Temple's inequality for a quadratic-plus-quartic potential on the half-line

(a) A particle on the half-line x > 0, with ψ(0) = 0, has H = −d²/dx² + V with V = x⁴ − x²/4 (ħ²/2m = 1). E₀ is its lowest energy. Enclose E₀ from the mean and variance of H in simple states, with a proved bound on the next level.
(b) As in (a), with V = x⁴ − x²/2.
(c) As in (a), with V = x⁴ − 2x².

Bounds are rounded outwards (lower ones down, upper ones up), ρ is rounded down, and energy variances are rounded up. Gaps and percentages come from the rounded numbers as printed.

(a) Writing ψ = xf(x) makes f a radial function in 3 dimensions, with ∇²f = f″ + 2f′/x and weight x².

Let E₁ be the next level. The harmonic potential V₀ = 4x² has levels eₙ = 2(4n + 3). Since
  V − V₀ + 289/64 = x⁴ − 17x²/4 + 289/64 = (x² − 17/8)² ≥ 0
min–max gives E₁ ≥ 14 − 289/64 = 607/64.

If E₁ ≥ ρ, then (H − E₀)(H − ρ) ≥ 0, so a state of mean energy η < ρ and variance σ² gives Temple's bounds η − σ²/(ρ − η) ≤ E₀ ≤ η. Take ρ = 28/3.

For f = φ = e^(−7x²/8), (H − 21/4)f = (x⁴ − 53x²/16)φ. Averaging over the normalized φ², ⟨xⁿ⁺²⟩/⟨xⁿ⟩ = 2(n + 3)/7, so ⟨x²⟩ = 6/7, ⟨x⁴⟩ = 60/49, ⟨x⁶⟩ = 120/49 and ⟨x⁸⟩ = 2160/343. Then
  (f, (H − 21/4)f) = ⟨x⁴ − 53x²/16⟩ = 60/49 − 159/56 = −633/392
  ‖(H − 21/4)f‖² = ⟨x⁸ − 53x⁶/8 + 2809x⁴/256⟩ = 2160/343 − 795/49 + 42135/3136 = 77025/21952
so η = 21/4 − 633/392 = 1425/392 and σ² = 77025/21952 − (633/392)² < 0.902. Thus E₀ ≥ 1425/392 − 0.902/(28/3 − 1425/392) > 3.4769.

For f = (1 + 5x²/6)φ with φ = e^(−5x²/4), (H − 4)f = (5x⁶/6 − 53x⁴/12 + 19x²/4 − 3/2)φ. Averaging over the normalized φ², ⟨xⁿ⁺²⟩/⟨xⁿ⟩ = (n + 3)/5, so ⟨x²⟩ = 3/5, ⟨x⁴⟩ = 3/5, ⟨x⁶⟩ = 21/25, ⟨x⁸⟩ = 189/125, ⟨x¹⁰⟩ = 2079/625 and ⟨x¹²⟩ = 27027/3125. Then
  ‖f‖² = ⟨25x⁴/36 + 5x²/3 + 1⟩ = 5/12 + 1 + 1 = 29/12
  (f, (H − 4)f) = ⟨25x⁸/36 − 205x⁶/72 − 11x⁴/24 + 7x²/2 − 3/2⟩ = 21/20 − 287/120 − 11/40 + 21/10 − 3/2 = −61/60
  ‖(H − 4)f‖² = ⟨25x¹²/36 − 265x¹⁰/36 + 3949x⁸/144 − 1067x⁶/24 + 573x⁴/16 − 57x²/4 + 9/4⟩ = 3003/500 − 12243/500 + 82929/2000 − 7469/200 + 1719/80 − 171/20 + 9/4 = 827/1000
so η = 4 + (−61/60)/(29/12) = 519/145 and σ² = (827/1000)/(29/12) − (61/145)² < 0.166. Thus E₀ ≥ 519/145 − 0.166/(28/3 − 519/145) > 3.5504.

So 3.5504 ≤ E₀ ≤ 3.5794, a gap of 0.81% of the zero-point energy (3.59). Numerically (uncertified) E₀ ≈ 3.57059. On the same scale the lower bounds 3.4769 and 3.5504 miss it by 2.6% and 0.56%, and the upper bounds 3.6353 and 3.5794 by 1.8% and 0.25%. With the numerical E₁ ≈ 11.25 for ρ, the last state would give about 3.55767 (uncertified).

(b) The harmonic potential V₀ = 4x² has levels eₙ = 2(4n + 3). Since
  V − V₀ + 41/8 = x⁴ − 9x²/2 + 41/8 = (x² − 9/4)² + 1/16 ≥ 0
min–max gives E₁ ≥ 14 − 41/8 = 71/8.

Take ρ = 71/8.

For f = φ = e^(−5x²/6), (H − 5)f = (x⁴ − 59x²/18)φ. Averaging over the normalized φ², ⟨xⁿ⁺²⟩/⟨xⁿ⟩ = 3(n + 3)/10, so ⟨x²⟩ = 9/10, ⟨x⁴⟩ = 27/20, ⟨x⁶⟩ = 567/200 and ⟨x⁸⟩ = 15309/2000. Then
  (f, (H − 5)f) = ⟨x⁴ − 59x²/18⟩ = 27/20 − 59/20 = −8/5
  ‖(H − 5)f‖² = ⟨x⁸ − 59x⁶/9 + 3481x⁴/324⟩ = 15309/2000 − 3717/200 + 3481/240 = 10721/3000
so η = 5 − 8/5 = 17/5 and σ² = 10721/3000 − (8/5)² = 3041/3000. Thus E₀ ≥ 17/5 − (3041/3000)/(71/8 − 17/5) = 52804/16425 > 3.214.

So 3.214 ≤ E₀ ≤ 3.400, a gap of 5.5% of the zero-point energy (3.40). Numerically (uncertified) E₀ ≈ 3.3338. On the same scale the lower bound misses it by 3.5%, and the upper by 1.9%. With the numerical E₁ ≈ 10.85 for ρ, this state would give about 3.2639 (uncertified).

(c) The harmonic potential V₀ = 9x²/4 has levels eₙ = (3/2)(4n + 3). Since
  V − V₀ + 289/64 = x⁴ − 17x²/4 + 289/64 = (x² − 17/8)² ≥ 0
min–max gives E₁ ≥ 21/2 − 289/64 = 383/64.

Take ρ = 47/8.

For f = φ = e^(−3x²/4), (H − 9/2)f = (x⁴ − 17x²/4)φ. Averaging over the normalized φ², ⟨xⁿ⁺²⟩/⟨xⁿ⟩ = (n + 3)/3, so ⟨x²⟩ = 1, ⟨x⁴⟩ = 5/3, ⟨x⁶⟩ = 35/9 and ⟨x⁸⟩ = 35/3. Then
  (f, (H − 9/2)f) = ⟨x⁴ − 17x²/4⟩ = 5/3 − 17/4 = −31/12
  ‖(H − 9/2)f‖² = ⟨x⁸ − 17x⁶/2 + 289x⁴/16⟩ = 35/3 − 595/18 + 1445/48 = 1255/144
so η = 9/2 − 31/12 = 23/12 and σ² = 1255/144 − (31/12)² = 49/24. Thus E₀ ≥ 23/12 − (49/24)/(47/8 − 23/12) = 1597/1140 > 1.400.

For f = (1 + 2x²/3)φ with φ = e^(−x²), (H − 2)f = (2x⁶/3 − 3x⁴ + 2x²)φ. Averaging over the normalized φ², ⟨xⁿ⁺²⟩/⟨xⁿ⟩ = (n + 3)/4, so ⟨x²⟩ = 3/4, ⟨x⁴⟩ = 15/16, ⟨x⁶⟩ = 105/64, ⟨x⁸⟩ = 945/256, ⟨x¹⁰⟩ = 10395/1024 and ⟨x¹²⟩ = 135135/4096. Then
  ‖f‖² = ⟨4x⁴/9 + 4x²/3 + 1⟩ = 5/12 + 1 + 1 = 29/12
  (f, (H − 2)f) = ⟨4x⁸/9 − 4x⁶/3 − 5x⁴/3 + 2x²⟩ = 105/64 − 35/16 − 25/16 + 3/2 = −39/64
  ‖(H − 2)f‖² = ⟨4x¹²/9 − 4x¹⁰ + 35x⁸/3 − 12x⁶ + 4x⁴⟩ = 15015/1024 − 10395/256 + 11025/256 − 315/16 + 15/4 = 1215/1024
so η = 2 + (−39/64)/(29/12) = 811/464 and σ² = (1215/1024)/(29/12) − (117/464)² < 0.428. Thus E₀ ≥ 811/464 − 0.428/(47/8 − 811/464) > 1.644.

So 1.644 ≤ E₀ ≤ 1.748, a gap of 3.8% of the zero-point energy (2.71). Numerically (uncertified) E₀ ≈ 1.7130. On the same scale the lower bounds 1.400 and 1.644 miss it by 12% and 2.5%, and the upper bounds 1.917 and 1.748 by 7.5% and 1.3%. With the numerical E₁ ≈ 8.333 for ρ, the last state would give about 1.6829 (uncertified).